Bound states of a network with three attractive vertices and two leads

The wires are AB, AC, BE, FG of length 1; AG, CD, CF, DF, DG, EH, FH of length 2. Half-infinite leads start at A and F. A continuous ψ has the energy ∫ψ′² + Σαψ(vertex)², with α = −1 at B, E and H; α = 0 at A, D and F; α = 2 at C and G. Count the levels λ = −κ² below the continuum, and bound them.

Bounds on λ and κ are rounded outwards (lower ones down, upper ones up), and for the supersolution κ coth κℓ is rounded down and κ/sinh κℓ up. Percentages and factors come from the printed bounds, and are rounded up.

For given vertex values, named after the vertices, the least energy is approached with ψ linear on the wires and nearly constant on the leads:

5A²/2 + B² + 4C² + 3D²/2 + E²/2 + 5F²/2 + 4G² − 2AB − 2AC − AG − 2BE − CD − CF − DF − DG − EH − 2FG − FH
= (B − A − E)² − (1/2)(E + 2A + H)² + (1/2)(H + 2A − F)² + (3/2)(A − 2C/3 + 2F/3 − G/3)² + (10/3)(C − 3D/20 + F/20 − G/10)² + (57/40)(D − F/3 − 22G/57)² + (7/6)(F − 5G/7)² + (398/133)G².

With one negative square, there is exactly one negative level.

Cutting every wire at its midpoint lowers all levels, and forcing ψ = 0 at a vertex's neighbours raises the lowest. Either way, each attractive vertex is left at the centre of a star, whose κ solves one equation.

vertex | cut star | pinned star
B | κ[2 tanh(κ/2)] = 1, κ ≤ 1.044 | unbound: Σ1/ℓ = 2 ≥ 1
E | κ[tanh(κ/2) + tanh(κ)] = 1, κ ≤ 0.888 | unbound: Σ1/ℓ = 3/2 ≥ 1
H | κ[2 tanh(κ)] = 1, κ ≤ 0.772 | unbound: Σ1/ℓ = 1 ≥ 1

So λ₁ ≥ −1.09. No pinned star binds, though the network does.

For given vertex values, the least energy plus κ²∫ψ² is a quadratic form. Its matrix Q has the diagonal α + κ×(leads) + Σκ coth κℓ and the off-diagonals −κ/sinh κℓ. At κ = 0.73, (κ coth κℓ, κ/sinh κℓ) is (1.171, 0.917) for ℓ = 1; (0.813, 0.359) for ℓ = 2. Rounded down and applied to (24, 93, 6, 3, 112, 8, 4, 69), Q gives

A: 3.885×24 − 0.917×(93 + 6) − 0.359×4 = 1.021
B: 1.342×93 − 0.917×(24 + 112) = 0.094
C: 4.797×6 − 0.917×24 − 0.359×(3 + 8) = 2.825
D: 2.439×3 − 0.359×(6 + 8 + 4) = 0.855
E: 0.984×112 − 0.917×93 − 0.359×69 = 0.156
F: 4.340×8 − 0.359×(6 + 3 + 69) − 0.917×4 = 3.05
G: 4.797×4 − 0.359×(24 + 3) − 0.917×8 = 2.159
H: 0.626×69 − 0.359×(112 + 8) = 0.114

Such a positive vector with no negative row (a supersolution) makes Q positive semidefinite, so λ₁ ≥ −0.5329. In general Q has one negative pivot for each level below −κ². Take the pivots from A to H.

At κ = 0.727 they are 3.88, 1.12, 4.53, 2.40, 0.226, 4.24, 4.44, 0.0052, and at 0.726 the negative one is H's −0.0038, so −0.5286 ≤ λ₁ ≤ −0.5270.

Against that upper bound, κ² of the deepest cut star overstates the binding energy by at most a factor of 2.1, and the supersolution, with κ set just above the numerical ground state's, overstates it by at most 1.2%.

With R the inverse of the zero-energy form's matrix, changing one α by −1/Rᵥᵥ makes that form singular, and a level passes through zero.

vertex | α | Rᵥᵥ | the count becomes
A | 0 | 473/398 | 2 for α < −398/473 ≈ −0.841
B | −1 | 871/199 | 2 for α < about −1.23
C | 2 | 129/398 | 2 for α < −140/129 ≈ −1.09
D | 0 | 369/398 | 2 for α < −398/369 ≈ −1.08
E | −1 | 409/398 | 2 for α < −807/409 ≈ −1.97
F | 0 | 409/398 | 2 for α < −398/409 ≈ −0.973
G | 2 | 133/398 | 2 for α < −132/133 ≈ −0.992
H | −1 | 10.10 | 2 for α < about −1.10